Ground state of 12 particles with the Yukawa repulsion exp(−2r)/r on an open cylinder

12 identical classical particles lie on the cylinder ρ = 1, 0 ≤ z ≤ 4 (ρ is the distance from the z axis). Each of the 66 pairs adds v = exp(−2r)/r, with r the straight-line distance. Enclose the lowest energy E₀ over all configurations.

Bounds are rounded outwards (lower ones down, upper ones up). Gaps come from the printed bounds, and shares of the gap are rounded so that they add up.

The tangent in r² at r = 3.3 gives v ≥ 0.0019787 − 0.00014385r² (rounded outwards). All points lie in a ball of squared radius 5, so Σ_pairs r² ≤ 720, and E₀ ≥ 0.027. A regular 12-gon at ρ = 1 has the distances 0.518, 1, 1.414, 1.732, 1.932, 2. Unrounded, they give v = 0.686, 0.135, 0.0418, 0.0181, 0.0109, 0.00916, so E₀ ≤ 10.8.

The best of 600 numerical descents (point group D3d), with its particles grouped by place on the meridian, and with distances and energies from the unrounded positions:
particles | ρ | z | azimuths φ (°) | nearest r | Σv within
3 | 1 | 0 | 0 120 240 | 1.657 | 0.05422
3 | 1 | 1.321 | 60 180 300 | 1.657 | 0.05422
3 | 1 | 2.679 | 0 120 240 | 1.657 | 0.05422
3 | 1 | 4 | 60 180 300 | 1.657 | 0.05422
Pairs between rows add 0.14203 (1 with 2), 0.00847 (1 with 3), 0.00047 (1 with 4), 0.13203 (2 with 3), 0.00847 (2 with 4), 0.14203 (3 with 4). The total, verified and rounded up, gives E₀ ≤ 0.6504.

Let K(x, x′) = Σ_m K_m(s, s′) cos m(φ − φ′), s being the place on the meridian. If each K_m is a positive semidefinite form in a few functions of s, then Σ_ij K, with i = j included, is a sum of squares. Subtracting it and sharing the one-body terms among the pairs gives E₀ ≥ 66 min [v − 2K(x, x′) + W(x) + W(x′)] with W = −K(x, x)/11. With functions adapted to the trial configuration above, a semidefinite program picks K at sampled positions, and the minimum is then bounded rigorously on small cells that cover all positions. Its dual, the relaxed optimum, is a pair distribution that no configuration need have. The table gives its (uncertified) particle count and mean z in zones cut midway between the rows above. Gaps are relative to 12a|v′(a)| = 1.13, with a = 1.66 the median nearest distance.
functions for m = 0, 1, … | relaxed optimum | lower bound | gap | seconds
4 2 | 4.26 at 0.01, 1.75 at 1.79, 1.74 at 2.22, 4.25 at 4 | 0.312 | 30% | 6.0
5 3 2 | 3.91 at ≈0, 2.09 at 1.49, 2.09 at 2.51, 3.91 at 4 | 0.490 | 14% | 6.1
7 5 4 3 | 3.32 at 0.01, 2.72 at 1.38, 2.64 at 2.63, 3.32 at 3.99 | 0.6273 | 2.0% | 7.7
9 7 7 6 4 2 | 3.38 at ≈0, 2.62 at 1.41, 2.62 at 2.59, 3.38 at 4 | 0.6403 | 0.89% | 8.1
12 10 10 9 8 7 5 3 | 3.32 at ≈0, 2.68 at 1.39, 2.68 at 2.61, 3.32 at 4 | 0.6442 | 0.55% | 19

Of the best kernel's gap of 0.0062 (with shares from unrounded values), 57% is the trial's Σ_ij K, led by m = 0 (32%), m = 6 (21%) and m = 3 (4%). Passing from sampled positions to whole cells loses 6%, and the rest is pairs above the minimum.

The number n of particles with 0.625 < z < 3.375 is 6 in the trial and 5.36 in the best kernel's relaxed optimum. Once n is fixed, pairs with two, one or no particles there can have separate minima. For n = 6 a new kernel gives 15 × 0.0126503 + 36 × 0.009601 + 15 × 0.0076445 ≥ 0.6500. One more kernel is made for n = 0 to 5 together and one for n = 7 to 12 together (35 s in all), and each n takes the best bound from any kernel, the earlier ones included:
n | E, at least
0 to 3 | 0.6626
4 | 0.6543
5 | 0.6455
6 | 0.6500
7 | 0.6905
8 | 0.7268
9 to 12 | 0.7552
Bounds above 0.6504 rule out all but n = 5 and 6 for a ground state. In all, 0.6455 ≤ E₀ ≤ 0.6504, a gap of 0.43% against the tangent's 55%.